Lower bounds from spin-reflection positivity for an acyclic C₁₂H₁₄ non-Kekulé diradical in the Hubbard model

The molecule is C₁₂H₁₄, with the SMILES [CH2]C(=C)C=CC([CH2])=CC(=C)C=C. Its 12 carbons, numbered in that order, have one π orbital each, and the 11 bonds are 1–2–3, 4–5–6–7, 8–9–10, 11–12, 2–4, 6–8 and 9–11. The Hamiltonian is H = −t Σ hᵢⱼ + U Σ nᵢ↑nᵢ↓, where hᵢⱼ = Σσ (c†ᵢσ cⱼσ + h.c.) hops along a bond. Here t = 1 and U = 1.5, so energies are in units of t.

E(M) is the lowest energy of this finite lattice model with 12 π electrons and Sᶻ = M, that is, with total spin at least M. We certify these energies and the spin gap.

Bounds are rounded outwards (lower ones down, upper ones up), unless marked ≈. Differences and percentages come from the printed numbers, and errors marked < are rounded up.

Atoms 1, 3, 4, 6, 9 and 12 form one sublattice, against six in the other, and we start from half the difference, M = 0. Exchange particles and holes for the down spins, with a sign on one sublattice. A state becomes a 924×924 matrix W, indexed by the occupations a of six up electrons and b of six down holes. H acts as L(W) = TW + WT + D∘W, where T is the spinless hopping, ∘ multiplies entries, and D(a, b) = 9 − 1.5a·b. The cross term is minus a Gram matrix.

Replacing a Hermitian W by |W| can't raise that term and changes no other, so some lowest state has W₀ ⪰ 0 (Lieb). If W ≻ 0 and L(W) ⪰ eW, then E(0) tr(W₀W) = tr(W₀L(W)) ≥ e tr(W₀W). This matrix form of Barta's bound needs only 924×924 factorizations for 853,776 amplitudes. The Hückel levels are ±2.112, ±1.848, ±1.496, ±0.765, ±0.548 and 0 (twice). W = 1 has L(W) = 2T, so the lowest six give e ≈ 2×(−6.769) = −13.538. The best determinant found gives −9.48304 and a converged Lanczos vector −9.93925. Errors below are measured from the latter, as shares of the correlation energy between the two, 0.45621.

The matrix exp(−βT) is a projected spin-density-wave state, and multiplying its entries by exp(−gD), a Gutzwiller factor, keeps it positive. With tr W² = 1 and δ = 10⁻⁷ added to the diagonal, the largest e and the Rayleigh quotient bracket E(0) (a dash is below −100):

β | g = 0 | g = 0.05 | g = 0.1 | g = 0.2 | g = 0.3
0.3 | [−11.5, −5.8] | [−11.6, −5.5] | [−11.7, −5.2] | [−11.9, −4.6] | [−12.1, −4.1]
0.5 | [−10.80, −7.8] | [−10.91, −7.5] | [−11.1, −7.3] | [−11.3, −6.7] | [−11.5, −6.1]
0.7 | [−12.7, −8.8] | [−10.52, −8.6] | [−10.60, −8.5] | [−10.82, −8.0] | [−11.1, −7.4]
1.5 | [–, −9.53] | [−39, −9.65] | [−17.4, −9.71] | [−10.20, −9.67] | [−10.40, −9.41]
3 | [–, −9.45] | [−55, −9.64] | [−29, −9.78] | [−17.9, −9.880] | [−15.6, −9.76]
10 | [–, −9.35] | [–, −9.55] | [−80, −9.70] | [−53, −9.83] | [−40, −9.74]

The best lower bound here, at β = 1.5 and g = 0.2, errs by 57%, and the best upper bound, at β = 3 and g = 0.2, by 13%. The latter state's own lower bound is worse than that of W = 1. Lanczos vectors grown from W = 1 needn't be positive, so δ is tuned for their lower bounds.

steps | least eigenvalue of W | δ | E(0) ≥ | error | E(0) ≤ | error
4 | −0.03 | 0.1 | −11.65 | 375% | −7.940 | 438%
8 | −0.008 | 0.03 | −10.39 | 99% | −9.699 | 53%
12 | −0.01 | 0.1 | −11.31 | 300% | −9.916 | 5.1%
16 | −0.001 | 0.03 | −11.19 | 274% | −9.9369 | 0.52%
24 | −3×10⁻⁵ | 3×10⁻⁴ | −10.008 | 15% | −9.93924 | 0.0022%
32 | −5×10⁻⁷ | 3×10⁻⁵ | −9.976 | 8.1% | −9.93925 | <0.003%

After 84 Lanczos steps, W's eigenvalues begin 0.655, 0.655, 0.139, 0.139 and 0.117, and 22 of the 924 are below 10⁻⁷. With δ = 10⁻⁹ it proves −9.93926 ≤ E(0) ≤ −9.93925, in 11 s. Other sectors go the same way.

M | size of W | free electrons | E(M) ≥ | E(M) ≤ | E(M) − E(M − 1)
0 | 924 | −13.538 | −9.9393 | −9.9392 | –
1 | 792 | −13.538 | −9.9258 | −9.9257 | [0.0134, 0.0136]
2 | 495 | −12.442 | −9.1790 | −9.1789 | [0.7467, 0.7469]
3 | 220 | −10.912 | −8.1371 | −8.1370 | [1.0418, 1.0420]
4 | 66 | −7.920 | −5.8223 | −5.8222 | [2.3147, 2.3149]
5 | 12 | −4.224 | −3.0700 | −3.0699 | [2.7522, 2.7524]
6 | 1 | 0.000 | 0.0000 | 0.0000 | [3.0699, 3.0700]

So the ground state is a singlet, and the lowest state of higher spin is 0.0134 to 0.0136 above it, against 0.000 for free electrons.